Two-photon Rabi model with a Kerr term: can a converged truncation be trusted?

A doublet (σz = ±1, σ₊ = σ₋† = |↑⟩⟨↓|) couples to an untruncated oscillator a. In units of a's quantum,
H = a†a + 6σz + 0.001a†²a² + 0.51(a² + a†²)(σ₊ + σ₋).
Among the states that H connects to |0,↓⟩ (no quanta), the lowest level seems to settle when a few are kept. Is that plateau the sector's ground energy?

Bounds are rounded outwards (lower ones down, upper ones up). Gaps and percentages come from the printed numbers, and the percentage for the plateau is rounded up.

a²σ₊ annihilates |0,↓⟩, and a†²σ₊ and a†²σ₋ alternately generate |0,↓⟩, |2,↑⟩, |4,↓⟩, |6,↑⟩, |8,↓⟩, …. In this chain d(n) = ⟨n|H|n⟩ and β(n) = ⟨n−1|H|n⟩², counting sites from 0.
|4j,↓⟩: d(2j) = 4j − 6 + 0.001(4j)(4j−1) = 0.016j² + 3.996j − 6, β(2j) = 0.2601(4j)(4j−1).
|4j+2,↑⟩: d(2j+1) = (4j+2) + 6 + 0.001(4j+2)(4j+1) = 0.016j² + 4.012j + 8.002, β(2j+1) = 0.2601(4j+2)(4j+1).
Thus d = −6, 8.002, −1.988, 12.03, 2.056, 16.09, 6.132, 20.182, … and β = 0, 0.5202, 3.1212, 7.803, 14.5656, 23.409, 34.3332, 47.3382, ….

Cut after sites 1, 2, 3, 4, 6 and 8, the chain gives the upper bounds −6.03705377, −6.03919895, −6.03947136, −6.03950579, −6.03951277 and −6.03951304.

Further along, a flat wave of alternating sign has about this energy:
n | (d(n) + d(n+1))/2 | β(n+1) | β(n+2) | mean d minus both √β
2 | 5.021 | 7.803 | 14.5656 | −1.59
4 | 9.073 | 23.409 | 34.3332 | −1.62
10 | 21.421 | 120.1662 | 143.5752 | −1.52
20 | 42.641 | 447.8922 | 492.1092 | −0.706
40 | 87.481 | 1727.5842 | 1813.4172 | 3.33
100 | 241.201 | 10560.5802 | 10771.2612 | 34.7
200 | 561.401 | 41928.6402 | 42347.4012 | 151
400 | 1441.801 | 167088.7602 | 167923.6812 | 623

For any weight q > 0, a link can lower the energy by at most qψ(n)² + (β/q)ψ(n−1)², by a completed square. So H ≥ diag R, with R(n) = d(n) − q(n) − β(n+1)/q(n+1) and q(0) = 0. The weights q(2j) = 0.6(4j) and q(2j+1) = 0.75(4j+2) give
R(2j) = 0.016j² + 3.996j − 6 − 0.6(4j) − 0.3468(4j+1) = 0.016j² + 0.2088j − 6.3468,
R(2j+1) = 0.016j² + 4.012j + 8.002 − 0.75(4j+2) − 0.4335(4j+3) = 0.016j² − 0.722j + 5.2015.
So the lowest energy is E ≥ R(0) = −6.3468.

Now keep up to 8 sites exact. Beyond site 7, R(n) ≥ R(8) = −5.2556 ≥ x = −6.03953, so there the pivots of H − x, eliminated inwards by p(n) = d(n) − x − β(n+1)/p(n+1), are at least q(n). From q(8) = 9.6, rounding down:
p(7): 26.22153 − 62.424/9.6 → 19.71903
p(6): 12.17153 − 47.3382/19.71903 → 9.77089
p(5): 22.12953 − 34.3332/9.77089 → 18.6157
p(4): 8.09553 − 23.409/18.6157 → 6.83804
p(3): 18.06953 − 14.5656/6.83804 → 15.93944
p(2): 4.05153 − 7.803/15.93944 → 3.56198
p(1): 14.04153 − 3.1212/3.56198 → 13.16527
p(0): 0.03953 − 0.5202/13.16527 → 0.00001
All are positive, so E ≥ −6.03953. Each row below is a separate certificate, whose pivots keep more digits than the worked ones. With S = d(0) − E ≈ 0.0395:
last site kept | lower (pivots) | upper (chain cut there) | gap/S | time
1 | −6.122 (tail) | −6.037 | 2.2 | 4 ms
2 | −6.0410 | −6.0391 | 0.048 | 5 ms
3 | −6.039535 | −6.039471 | 0.0016 | 3 ms
4 | −6.039533 | −6.039505 | 7.1e-4 | 3 ms
6 | −6.03951359 | −6.03951277 | 2.1e-5 | 4 ms
7 | −6.039513092 | −6.039512996 | 2.4e-6 | 5 ms
(tail): set by the least R further out.

So the plateau is the lowest level, to within 0.0002% of S. The last trial state peaks on site 0, |0,↓⟩, with ⟨a†a⟩ ≈ 0.00912 and ⟨σz⟩ ≈ −0.994 (uncertified). The first bound is short by 778% of S.